The one-dimensional soft-Coulomb model of [H–Li–H]⁺

Four electrons on a continuous line repel by w(r) = 1/√(r² + 1), in atomic units. Fixed nuclei of charges 1, 3 and 1 at x = −3, 0 and 3 attract each with v(x) = −1/√((x + 3)² + 1) − 3/√(x² + 1) − 1/√((x − 3)² + 1). E is the lowest singlet. Nuclear repulsion is not included.

Bounds, including those on v, orbital energies and Onsager's cost, are rounded outwards (lower ones down, upper ones up). Gaps and the percentage recovered come from the printed numbers.

Cutting the line at ±11 with Neumann conditions can only lower E, and v ≥ −0.467 outside. With one, two, three or four electrons out there, their repulsion dropped and the rest bounded as below, the energy is at least −6.469 − 0.467 = −6.936, −5.243 − 2 × 0.467 = −6.177, −3.000 − 3 × 0.467 = −4.401 or −4 × 0.467 = −1.868. So a lower bound for |x| < 11 holds on the whole line, up to −6.936.

At the nuclei, v(0) = −1/√10 − 3 − 1/√10 = −3.632 and v(3) = −1/√37 − 3/√10 − 1 = −2.113. Inside the cuts, orbitals 1 to 6 have energies of at least −3.000, −2.161, −1.822, −1.488, −1.121, −0.861. Dropping w gives E ≥ −2 × 3.000 − 2 × 2.161 = −10.322.

Onsager: w is positive definite, so the four electrons with countercharges 0.9, 1.9 and 0.9 at −3, 0 and 3 have energy ≥ 0, self-terms included. In place of their repulsion, v becomes −0.1/√((x + 3)² + 1) − 1.1/√(x² + 1) − 0.1/√((x − 3)² + 1), at a cost of ½(4 + 0.9² + 1.9² + 0.9²)w(0) + 3.42w(3) + 0.81w(6) ≤ 5.830. The new levels inside the cuts give E ≥ −2 × 0.819 − 2 × 0.408 − 5.830 = −8.284, recovering 68% of w's effect (about 3.00).

A preliminary trial state gives E ≤ −7.31. Bazley's inequality w ≥ P[P(w + c)⁻¹P]⁻¹P − c holds for any projection P and shift c > 0. If P keeps the orbital products with energy under the cutoff −7.31 + 6c, all others stay at or above −7.31, and a finite matrix gives the bound. Projected singly, the pairs in the orbitals (1,1,2,2), even or odd under exchange, would trade means for harmonic means:
pair | number | ⟨w⟩ | 1/⟨1/(w + 0.1)⟩ − 0.1
(1,1) even | 1 | 0.781 | 0.731
(1,2) odd | 3 | 0.573 − 0.083 ≈ 0.490 | 0.445
(1,2) even | 1 | 0.573 + 0.083 ≈ 0.656 | 0.577
(2,2) even | 1 | 0.544 | 0.434
First order is about −10.322 + 0.781 + 3 × 0.490 + 0.656 + 0.544 ≈ −6.871. The cutoff −6.71 keeps 163 singlets and gives −7.333. The best trial state's main configurations in the first eight orbitals have these uncertified weights.
orbitals | energy | in that matrix's lowest state | in the best trial state
(1,1,2,2) | −2 × 3.000 − 2 × 2.161 = −10.322 | 0.4032 | 0.4027
(1,1,2,4) | −2 × 3.000 − 2.161 − 1.488 = −9.649 | 0.3173 | 0.3170
(1,1,3,3) | −2 × 3.000 − 2 × 1.822 = −9.644 | 0.1776 | 0.1754
(1,1,4,4) | −2 × 3.000 − 2 × 1.488 = −8.976 | 0.0408 | 0.0411
(1,1,3,5) | −2 × 3.000 − 1.822 − 1.121 = −8.943 | 0.0303 | 0.0301
(1,2,2,3) | −3.000 − 2 × 2.161 − 1.822 = −9.144 | 0.0132 | 0.0146
(1,1,2,6) | −2 × 3.000 − 2.161 − 0.861 = −9.022 | 0.0079 | 0.0076
all others | – | 0.0097 | 0.0115

Rayleigh–Ritz with walls at ±11 gives upper bounds, and gaps are relative to w's effect, 3.00.
c | cutoff | Neumann states | lower | upper | gap | time
0.1 | −6.71 | 163 | −7.333 | −7.319 | 0.47% | 0.30 s
0.3 | −5.51 | 502 | −7.3250 | −7.3208 | 0.14% | 0.64 s
0.5 | −4.31 | 1235 | −7.3229 | −7.3212 | 0.057% | 1.8 s
So −7.3229 ≤ E ≤ −7.3212. The trial state has ⟨Σw⟩ ≈ 2.52 and largest natural occupations 1.991, 1.574, 0.421, 0.010, with 0.96, 2.08 and 0.96 electrons nearest to x = −3, 0 and 3.

Moving the three nuclei gives:
spacings | nuclear repulsion | that plus E
2, 2 | 6w(2) + w(4) = 2.9258 | [−5.2001, −5.1955]
2.5, 2.5 | 6w(2.5) + w(5) = 2.4245 | [−5.2543, −5.2501]
3, 3 | 6w(3) + w(6) = 2.06177 | [−5.2612, −5.2594]
3.5, 3.5 | 6w(3.5) + w(7) = 1.7897 | [−5.2657, −5.2616]
4.5, 4.5 | 6w(4.5) + w(9) = 1.4120 | [−5.2662, −5.2590]